Two-sided bounds for a Dirac particle in an inverse cube root

In the continuum in three dimensions (ħ = c = 1, unit mass), the radial Dirac equations are G′ + κG/r = (1 + E − V)F and F′ − κF/r = (1 − E + V)G, with V = −0.2/r^(1/3). Bound the lowest level above −1 for κ = −1 (1s1/2), κ = −2 (2p3/2) and κ = 1 (2p1/2). Errors are relative to the binding energy 1 − E.

Bounds are rounded outwards (lower ones down, upper ones up). Errors come from the printed numbers.

Eliminating F shows that Q = ∫[(G′ + κG/r)²/(1 + E − V) + (1 − E + V)G²] dr vanishes on an eigenfunction. Its denominator is positive for E > −1, as V ≤ 0. Completing the square with any guess y(r) for −F/G gives Q ≥ ∫(1 + y²)(L − E)G² dr, where L = V + (1 − y² + y′ − 2κy/r)/(1 + y²). So E ≥ inf L. Since Q falls as E rises, any G with Q < 0 at a trial energy under 1 puts a level below it (Talman's minimax). Averages are taken in G². From a simple start, and with coefficients from convex optimization, each step adds the term that does best and can be rounded and proved in interval arithmetic, with near ties going to the shorter formula. A few of the others, picked by rank, are compared with it, using unrounded and uncertified optima. The tables give L at a few radii, the lower bound's error, and the time to round and prove it. Errors are measured from the middle of a validated node count's interval.

Take κ = −1 (1s1/2).
1. With y = 0.1, L = V + (0.99 + 0.2/r)/1.01 ≥ 0.9028, tightest at r ≈ 5.1.
2. Adding 1/(5 + r) removes 96% of the error. That gain would be 95% as large with e^(−0.2r) and 52% with e^(−0.5r). With y = 0.145 − 0.57/(5 + r), y′ + 2y/r = 0.29/r − 0.57(10 + r)/(r(5 + r)²) and L ≥ 0.90811, tightest at r ≈ 2.0 and 7.9.
3. Adding r/(100 + r²) removes 65% of the error. That gain would be 84% as large with r e^(−0.1r) and 13% with e^(−r). With y = 0.158 − 0.642/(5 + r) − 0.1435r/(100 + r²), y′ + 2y/r = 0.316/r − 0.642(10 + r)/(r(5 + r)²) − 0.1435(300 + r²)/(100 + r²)² and L ≥ 0.908268, tightest at r ≈ 2.1 and 13.
4. Adding r/(4 + r²) removes 66% of the error. That gain would be 98% as large with r/√(1 + r²) and 8.1% with r/(20 + r). With y = 0.157 − 0.67/(5 + r) − 0.1178r/(100 + r²) + 0.01406r/(4 + r²), y′ + 2y/r = 0.314/r − 0.67(10 + r)/(r(5 + r)²) − 0.1178(300 + r²)/(100 + r²)² + 0.01406(12 + r²)/(4 + r²)² and L ≥ 0.908325, tightest at r ≈ 1.4, 5.1 and 11.
A node count gives 0.9083549 < E < 0.9083550.
step | L(1) | L(3.6) | L(6.7) | L(11) | L(20) | error | time
1 | 0.9782 | 0.9047 | 0.9037 | 0.9083 | 0.9164 | 6.1% | 10 ms
2 | 0.91056 | 0.90831 | 0.90814 | 0.90828 | 0.90983 | 0.27% | 0.1 s
3 | 0.91041 | 0.908318 | 0.908272 | 0.908273 | 0.908419 | 0.095% | 0.3 s
4 | 0.908460 | 0.908328 | 0.908328 | 0.908326 | 0.908555 | 0.033% | 0.4 s
G = r e^(−0.19r) has ⟨V⟩ ≈ −0.1089788 and ⟨0.19²/(1.90892 − V)⟩ ≈ 0.0178926, whose sum is below −0.09108, so E ≤ 0.90892 (0.62%). G = r e^(−0.234√(r² + 16)) has ⟨V⟩ ≈ −0.11014971 and ⟨(0.234r/√(16 + r²))²/(1.908399 − V)⟩ ≈ 0.01854861, whose sum is below −0.091601, so E ≤ 0.908399 (0.048%). The Schrödinger equation gives about 0.908462, rest mass included, which these bounds exclude even without the node count.

Take κ = −2 (2p3/2).
1. With y = 0.09, L = V + (0.9919 + 0.36/r)/1.0081 ≥ 0.9263, tightest at r ≈ 12.
2. Adding 1/(10 + r) removes 97% of the error. That gain would be 96% as large with e^(−0.1r). With y = 0.1275 − 1.003/(10 + r), y′ + 4y/r = 0.51/r − 1.003(40 + 3r)/(r(10 + r)²) and L ≥ 0.928466, tightest at r ≈ 15.
3. Adding r/(400 + r²) removes 84% of the error. That gain would be 89% as large with r e^(−0.05r). With y = 0.138 − 1.1175/(10 + r) − 0.2372r/(400 + r²), y′ + 4y/r = 0.552/r − 1.1175(40 + 3r)/(r(10 + r)²) − 0.2372(2000 + 3r²)/(400 + r²)² and L ≥ 0.928523, tightest at r ≈ 6.2 and 21.
A node count gives 0.9285335 < E < 0.9285336.
step | L(4) | L(8.5) | L(13) | L(20) | L(30) | error | time
1 | 0.9472 | 0.9279 | 0.9263 | 0.9281 | 0.9315 | 3.1% | 10 ms
2 | 0.928572 | 0.928534 | 0.928480 | 0.928531 | 0.929005 | 0.095% | 90 ms
3 | 0.928661 | 0.928527 | 0.928524 | 0.928524 | 0.928548 | 0.015% | 0.3 s
G = r² e^(−0.17r) has ⟨V⟩ ≈ −0.0855656 and ⟨0.17²/(1.92879 − V)⟩ ≈ 0.0143477, whose sum is below −0.07121, so E ≤ 0.92879 (0.36%). G = r² e^(−0.203√(r² + 64)) has ⟨V⟩ ≈ −0.08584494 and ⟨(0.203r/√(64 + r²))²/(1.928549 − V)⟩ ≈ 0.01439320, whose sum is below −0.071451, so E ≤ 0.928549 (0.022%).

Take κ = 1 (2p1/2).
1. With y = −0.1, L = V + (0.99 + 0.2/r)/1.01 ≥ 0.9028, tightest at r ≈ 5.1.
2. Adding 1/(0.5 + r) removes 98% of the error. That gain would be 98% as large with r/(2 + r). With y = 0.107 − 1.84/(0.5 + r), y′ − 2y/r = −0.214/r + 7.36(1 + 3r)/(r(1 + 2r)²) and L ≥ 0.92781, tightest at r ≈ 14.
3. Adding r/(100 + r²) removes 83% of the error. That gain would be 98% as large with r e^(−0.1r). With y = 0.124 − 1.867/(0.5 + r) − 0.3098r/(100 + r²), y′ − 2y/r = −0.248/r + 7.468(1 + 3r)/(r(1 + 2r)²) + 0.3098(100 + 3r²)/(100 + r²)² and L ≥ 0.928225, tightest at r ≈ 4.3, 7.1 and 18.
A node count gives 0.9283116 < E < 0.9283117.
step | L(4) | L(8.3) | L(13) | L(20) | L(30) | error | time
1 | 0.9037 | 0.9053 | 0.9104 | 0.9164 | 0.9224 | 36% | 10 ms
2 | 0.92857 | 0.92845 | 0.92782 | 0.92838 | 0.93016 | 0.70% | 0.1 s
3 | 0.928235 | 0.928237 | 0.928260 | 0.928236 | 0.928620 | 0.12% | 0.2 s
G = r² e^(−0.17r) has ⟨V⟩ ≈ −0.0855656 and ⟨(3/r − 0.17)²/(1.92855 − V)⟩ ≈ 0.0141060, whose sum is below −0.07145, so E ≤ 0.92855 (0.33%). G = r² e^(−0.206√(r² + 64)) has ⟨V⟩ ≈ −0.08617884 and ⟨(3/r − 0.206r/√(64 + r²))²/(1.928332 − V)⟩ ≈ 0.01450999, whose sum is below −0.071668, so E ≤ 0.928332 (0.028%).

Without the node counts, the best bounds above put E(−2) − E(−1) between 0.02012 and 0.02023, and E(1) − E(−2) between −0.00033 and −0.00019, which fixes the sign of this spin–orbit splitting.